Laser alignment of cyclopropanone at 50 GW/cm²

Treat cyclopropanone (SMILES O=C1CC1) as a rigid rotor with polarizabilities 6.69, 5.88 and 4.56 Å³ along its principal axes of inertia a, b and c (B3LYP/def2-SVPD), in a linearly polarized, nonresonant laser. With no angular momentum about the polarization, a state is a function of the polarization's direction n = (x, y, z) in that frame. In GHz, with L = −i n×∇ on the unit sphere, rounded rotational constants, a coupling of 0.3163 per Å³·GW/cm² and an isotropic shift dropped,

H = 20.3 L_x² + 7.41 L_y² + 5.86 L_z² − 33.7x² − 20.9y².

Ignoring nuclear spin, bound the ground level E, the distance δ to the lowest level that is odd under n → −n, and the alignment ⟨x²⟩. All claims are about this model, not about experiment.

Bounds, including derived ones, are rounded outwards (lower ones down, upper ones up). Percentages come from the printed numbers.

Write X = x², Y = y² and Z = z², so that X + Y + Z = 1. Since ‖(iL_x − w·yz)ψ‖² ≥ 0, L_x² ≥ w(Z − Y) − w²YZ for any real w, and cyclically for the other axes. The choices w = (−0.33, 1.27, −0.94) give

20.3 L_x² ≥ −6.699(Z − Y) − 2.21067YZ,
7.41 L_y² ≥ 9.4107(X − Z) − 11.951589ZX,
5.86 L_z² ≥ −5.5084(Y − X) − 5.177896XY,

so H ≥ U ≈ −18.7809X − 19.7094Y − 16.1097Z − 2.2107YZ − 11.9516ZX − 5.1779XY. A quadratic on a triangle is lowest at a corner, or at a stationary point of an edge or of the inside. The corners give −18.7809, −19.7094 and −16.1097, and the stationary points −20.5825 at (0.612, 0, 0.388), −20.5812 at (0.41, 0.59, 0) and −20.6297 at (0.499, 0.301, 0.201). Hence E ≥ −20.630, where the potential alone gives −33.7.

The table shows what each square is worth, with the other w's optimized again. If the w's add to zero, U is the local energy of the exponential of a quadratic form, as in Barta's method. Slack is the distance to the best upper bound below, −19.695641, relative to the zero-point energy 14.0.

choice | bound | slack
all three free | −20.630 | 6.7%
sum zero: (−0.33, 1.27, −0.94) | −20.630 | 6.7%
without 20.3 L_x² | −22.04 | 17%
without 7.41 L_y² | −23.47 | 27%
without 5.86 L_z² | −22.56 | 20%

Here the third free parameter gains almost nothing over Barta's form.

From above, a constant has energy −54.6/3, so E ≤ −18.200, too high by 11% of the zero-point energy. To converge, keep the spherical harmonics of one parity up to degree J (Ritz's upper bound), and among the rest replace the potential by −33.7. That lowers H and leaves only degree J + 2 coupled, while higher degrees lie above 5.86(J + 4)(J + 5) − 33.7.

J (even, odd) | E | odd level | δ | time
0, 1 | [−20.3, −18.2] | [−11.85, −11.12] | [6.3, 9.2] | 10 ms
2, 3 | [−19.697, −19.684] | [−11.7261, −11.7241] | [7.957, 7.973] | 10 ms
4, 5 | [−19.695655, −19.695641] | [−11.7259291, −11.7259278] | [7.96971, 7.96973] | 10 ms

This passes the three squares at J = 0. Without the laser δ would be 13.27, so it is now 0.60 of that. E is concave in the coefficient 33.7 of −x², with slope −⟨x²⟩. It is at least −19.5624 at 33.4 and −19.8294 at 34, and at most −19.69564 midway. So (−19.5624 + 19.69564)/0.3 ≤ ⟨x²⟩ ≤ (−19.69564 + 19.8294)/0.3, and the a axis of cyclopropanone has 0.4441 ≤ ⟨x²⟩ ≤ 0.4459. The last Ritz state has means (0.445, 0.297, 0.258) for (X, Y, Z), uncertified.

Gaps and ratios use the printed bounds unless stated. Intermediate decimals and uncertified values are each rounded from full precision.